Pairing of 6 active protons in the orbits above ²⁰⁸Pb: quasi-spin bounds

Above a frozen core, the model keeps five levels (h9/2, f7/2, i13/2, f5/2, p3/2) at ε = 0, 0.9, 1.6, 2.8, 3.1 MeV, with room for Ω = 5, 4, 7, 3, 2 time-reversed pairs. All 6 protons are paired (seniority 0). With p_j pairs in level j, and S₊ = Σ S_j₊ creating a pair in any state,
H = 1.8 p₂ + 3.2 p₃ + 5.6 p₄ + 6.2 p₅ − G S₊S₋, G = 0.08 MeV.
Bound the lowest energy E in this sector.

Bounds are rounded outwards (lower ones down, upper ones up), and the terms that go into them to the safe side. Gaps come from the printed numbers, unless stated otherwise.

The levels are quasi-spins 5/2, 2, 7/2, 3/2, 1, with S_j₊S_j₋ = p_j(Ω_j − p_j + 1). The Fermi sea p = (3, 0, 0, 0, 0) gives E ≤ 0 − 0.08·(3·3) = −0.72. The total quasi-spin is ≤ 21/2, so its Casimir gives S₊S₋ ≤ 3·19 = 57 and E ≥ 0 − 0.08·57 = −4.56. The state φ that attains 57 fills each level to 1/7, and has energy (1/7)·58.8 − 4.56 ≤ 3.840.

Schur complement. The state φ draws 3 of 21 places without replacement, so its energy variance is (3·18/20)·[255.6/21 − (58.8/21)²] ≤ 11.6949. Orthogonal to φ the quasi-spin is ≤ 19/2, so S₊S₋ ≤ 2·18 and H ≥ 0 − 0.08·36 = −2.88. The lower root of (3.84 − E)(−2.88 − E) = 11.6949 gives E ≥ −4.315.

Cooper pairs as bosons. Since p_j ≥ S_j₊S_j₋/Ω_j, Cauchy–Schwarz shows that each pair has at least the energy z, for any z < 0 with G Σ Ω_j/(2ε_j − z) ≤ 1. At z = −0.6081 that sum is 0.08·(5/0.6081 + 4/2.4081 + 7/3.8081 + 3/6.2081 + 2/6.8081) < 1, so E ≥ 3·(−0.6081) ≥ −1.825.

Barta. No off-diagonal element of H is positive, so E is at least the least local energy Hψ/ψ of any ψ > 0. With the amplitude Π x_j^p_j on each placement of the 3 pairs, Hψ/ψ = Σ 2ε_j p_j − G[3 + (Σ p_j/x_j)(Σ (Ω_j − p_j) x_j)]. For x = 1, 0.2525, 0.1597, 0.09794, 0.0893, the five lowest of the 34 fillings p and the highest are
(0, 0, 0, 3, 0): 16.8 − 0.08·(3 + 30.631·7.3065) ≥ −1.345
(0, 0, 0, 1, 2): 18 − 0.08·(3 + 32.6068·7.32378) ≥ −1.345
(3, 0, 0, 0, 0): 0 − 0.08·(3 + 3·4.60032) ≥ −1.345
(0, 3, 0, 0, 0): 5.4 − 0.08·(3 + 11.8812·6.84282) ≥ −1.345
(0, 0, 0, 2, 1): 17.4 − 0.08·(3 + 31.6189·7.31514) ≥ −1.344
(2, 0, 0, 0, 1): 6.2 − 0.08·(3 + 13.1983·5.51102) ≥ 0.141
So E ≥ −1.345.

Cauchy–Schwarz. With weights w = 0.5993, 0.1655, 0.168, 0.0419, 0.0253 of sum 1, S₊S₋ ≤ Σ S_j₊S_j₋/w_j, so H ≥ Σ f_j(p_j) with convex f_j:
f₁ = −(0.08/0.5993) p(6 − p), increments −0.667, −0.400, −0.133, 0.133, 0.400
f₂ = 1.8 p − (0.08/0.1655) p(5 − p), increments −0.134, 0.833, 1.800, 2.767
f₃ = 3.2 p − (0.08/0.168) p(8 − p), increments −0.133, 0.819, 1.771, 2.724, 3.676, 4.629, 5.581
f₄ = 5.6 p − (0.08/0.0419) p(4 − p), increments −0.128, 3.691, 7.509
f₅ = 6.2 p − (0.08/0.0253) p(3 − p), increments −0.124, 6.200
The 3 smallest increments end at −0.134 (next: −0.133) and give p = (2, 1, 0, 0, 0), so E ≥ −1.068 − 0.1336 + 0 + 0 + 0 ≥ −1.2016.

The projected BCS state (S₁₊ + 0.2 S₂₊ + 0.12 S₃₊ + 0.07 S₄₊ + 0.063 S₅₊)³|0⟩/3! has a squared norm of about 13.0, the t³ coefficient of (1 + t)⁵ (1 + 0.04 t)⁴ (1 + 0.0144 t)⁷ (1 + 0.0049 t)³ (1 + 0.003969 t)². It has ⟨p⟩ ≈ 2.75, 0.138, 0.0881, 0.0129, 0.00697 and, from unrounded values, Σ 2ε_j⟨p_j⟩ ≤ 0.64614 and ⟨S₊S₋⟩ ≥ 22.8248, so E ≤ 0.64614 − 0.08·22.8248 ≤ −1.1798. Barta's least and greatest local energies Hψ/ψ for a converged ψ > 0 (34 components, 20 ms) give −1.1819 ≤ E ≤ −1.1818, with ⟨p⟩ ≈ 2.75, 0.139, 0.0872, 0.0130, 0.00713. That upper bound is a gain of 0.4618 MeV on the sea, of which this projected state misses 0.43%.

The column G = 0.08 gives the gap from each lower bound above to −1.1818, as a share of that gain. The other two use their own gains, and retuned, unrounded bounds.
method | G = 0.02 | G = 0.08 | G = 0.32 | time
Casimir | 4477% | 732% | 78% | <1 ms
Schur | 8505% | 678% | 31% | <1 ms
bosons | 633% | 139% | 24% | 0.1 s
Barta | 61% | 35% | 2.0% | 40 ms
Cauchy–Schwarz | 0.084% | 4.3% | 20% | 60 ms